Whole electrons as constraints: thionylimide (HNSO) as the S–O bond stretches, (6e, 5o)

The model geometry is planar Cs, with these bond lengths in Å: N–S 1.52; S–O 1.47; N–H 1.03. Angles: O–S–N 120°, H–N–S 115°. Dihedral: H–N–S–O 0°. From there S–O is set to r = 1.47, 2.9, 3.7 and 4.7 Å, the pieces moving rigidly. At each point H is the Coulomb Hamiltonian of 6 electrons in the 5 active orbitals of a ¹A′ CASSCF/cc-pVDZ solution, with 13 inner orbitals (12 a′, 1 a″) kept full. This finite model is defined by its integrals in double precision, and its lower bounds say nothing about the continuum.

The active orbitals are rotated to diagonalize their Löwdin population on one side of the bond, A (N, S and H), assigned to A if that exceeds ½, and made natural within each side. At 4.7 Å, A has orbitals 1, 2 and 3 of these (Cs labels):
1 (a″): π(N–S); S 3p 69%, N 2p 30%
2 (a″): π*(N–S); N 2p 68%, S 3p 30%
3 (a′): in-plane π*(N–S); S 3p 79%, N 2p 14%
4 (a′): O 2p
5 (a″): O 2pπ

E(r) is H's lowest singlet eigenvalue, in millihartree (mEh) from −527.412 hartree, and the stretching energy is E(4.7 Å) − E(1.47 Å). Do the density-matrix lower bounds share out fractions of an electron, and what does it buy to forbid that?

Energy bounds are rounded outwards (lower ones down, upper ones up). The gaps and percentages that follow come from the printed numbers, and are rounded up where marked ≤.

⟨H⟩ is linear in the one- and two-electron density matrices (the moments), so its minimum under conditions that every state obeys is a lower bound, here certified in interval arithmetic. The minimizing moments are called the optimum. With annihilators a, occupations n = a†a and their total N, ⟨B†B⟩ ≥ 0 for any linear combination B of monomials aa (D), a†a† (Q) or a†a (G). For aaa (T1) or a†aa (T2), the three-electron terms cancel in ⟨B†B + BB†⟩ ≥ 0. The moments are spin-invariant, and obey the sum rules ⟨X(N − 6)⟩ = ⟨XS_z⟩ = 0 for X = 1 or a†a.

A count K, meaning a sum of occupations with integer coefficients, has integer eigenvalues, so ⟨(K − j)(K − j − 1)⟩ ≥ 0 for every whole j. This cut is linear in the moments. It says that if ⟨K⟩ has the fractional part f, then K's variance is at least f(1 − f), where G only asks for 0.

Full CI gives a numerically exact trial state Ψ, and a stretching energy of 136.703 mEh. Each lower bound below is followed by its gap to the trial energy, as a share of that. N_A counts the active electrons on A, and is listed by its mean and variance (rounded and uncertified). A ! marks a variance that no state could have.
r | E ≤ | N_A in Ψ | E ≥ by DQG | its N_A | E ≥ by DQG+T1+T2 | its N_A
1.47 Å | −0.423 | 3.356, 0.540 | −2.90 (1.8%) | 3.359, 0.527 | −0.666 (0.18%) | 3.356, 0.536
2.9 Å | 133.401 | 3.983, 0.027 | 129.45 (2.9%) | 3.922, 0.030 ! | 132.512 (0.65%) | 3.952, 0.028 !
3.7 Å | 135.948 | 3.999, 0.002 | 134.894 (0.77%) | 3.953, 0.003 ! | 135.885 (0.046%) | 3.990, 0.002 !
4.7 Å | 136.280 | 4.000, 0.000 | 135.603 (0.50%) | 3.958, 0.001 ! | 136.274 (0.0044%) | 3.996, 0.000 !
So at 4.7 Å, DQG and DQG+T1+T2 share the charge between the sides as no state or mixture of states could.

At 4.7 Å, Ψ has the leading weights |21111⟩ 1.00 (digits are occupations), and the mean occupations 2.00, 1.00, 1.00, 1.00, 1.00. The DQG optimum has 1.98, 0.97, 1.01, 1.02, 1.02. A search over coefficients 0 and ±1 now adds, one at a time, cuts that are violated by over 0.001 (n with no arrow counts both spins). Each line describes the optimum under the cuts above it, only the first few are shown, and a sum marked ≈ was taken before rounding. From DQG, each line's cut is the best of up to six tried, except an opening one for N_A.

From DQG, where E ≥ 135.603:
K = N_A = n₁ + n₂ + n₃ has the mean 1.978 + 0.965 + 1.015 ≈ 3.958 and, from its terms' variances and covariances, the variance 0.036 + 0.034 + 0.026 + 2(−0.018 − 0.016 − 0.014) ≈ 0.001, below 0.958×0.042 = 0.040 (in Ψ, 4.000 and 0.000). Imposing ⟨(K − 3)(K − 4)⟩ ≥ 0 gives E ≥ 136.278, with 99.7% of the gap closed.

At 2.9 Å, the orbitals are 1 [π(N–S), a″], 2 [π*(N–S), a″], 3 [in-plane π*(N–S), a′], 4 [O 2p, a′] and 5 [O 2pπ, a″], with the first 3 on A. Ψ has the leading weights |21111⟩ 0.971, |21021⟩ 0.020, |21201⟩ 0.0052, |20112⟩ 0.0018, and the mean occupations 2.00, 1.00, 0.99, 1.01, 1.00. The DQG optimum has 1.98, 0.95, 1.00, 1.04, 1.04.

From DQG, where E ≥ 129.45:
K = N_A = n₁ + n₂ + n₃ has the mean 1.978 + 0.947 + 0.998 ≈ 3.922 and, from its terms' variances and covariances, the variance 0.035 + 0.051 + 0.069 + 2(−0.014 − 0.018 − 0.030) ≈ 0.030, below 0.922×0.078 = 0.072 (in Ψ, 3.983 and 0.027). Imposing ⟨(K − 3)(K − 4)⟩ ≥ 0 gives E ≥ 130.41, with 24% of the gap closed.
K = n₃ + n₄ has the mean 2.011 and the variance 0.001, below 0.011×0.989 = 0.011 (in Ψ, 2.000 and 0.001). Imposing ⟨(K − 2)(K − 3)⟩ ≥ 0 gives E ≥ 130.45, with 25% of the gap closed so far.
K = n₁↑ + n₂ has the mean 1.9797 and the variance 0.0160, below 0.9797×0.0203 = 0.0199 (in Ψ, 1.9969 and 0.0035). Imposing ⟨(K − 1)(K − 2)⟩ ≥ 0 gives E ≥ 130.58, with 29% of the gap closed so far.

From DQG+T1+T2, where E ≥ 132.512:
K = N_A = n₁ + n₂ + n₃ has the mean 3.952 and the variance 0.028, below 0.952×0.048 = 0.046 (in Ψ, 3.983 and 0.027). Imposing ⟨(K − 3)(K − 4)⟩ ≥ 0 gives E ≥ 132.747, with 26% of the gap closed.

The lower bounds after a few rounds of such cuts, with the share of each gap that the cut for N_A alone closes, and that all of them close (– if the search found none violated by over 0.001 at the start, or there was no gap):
r | DQG and cuts | N_A alone | all cuts | DQG+T1+T2 and cuts | N_A alone | all cuts
1.47 Å | −2.78 (1.7%) | – | 4.8% | −0.666 (0.18%) | – | –
2.9 Å | 130.58 (2.1%) | 24% (E ≥ 130.41) | 29% | 132.747 (0.48%) | 26% (E ≥ 132.747) | 26%
3.7 Å | 135.723 (0.16%) | 79% (E ≥ 135.723) | 79% | 135.929 (0.014%) | 70% (E ≥ 135.929) | 70%
4.7 Å | 136.278 (≤ 0.0015%) | 99.7% (E ≥ 136.278) | 99.7% | 136.279 (≤ 0.00074%) | 83% (E ≥ 136.279) | 83%

At 4.7 Å, DQG with cuts (0.4 s, the whole search included) is tighter than DQG+T1+T2 without (0.6 s). In this orbital space the stretching energy is at least 135.603 − (−0.423) = 136.026 mEh by DQG, and at least 136.279 − (−0.423) = 136.702 by DQG+T1+T2 and cuts.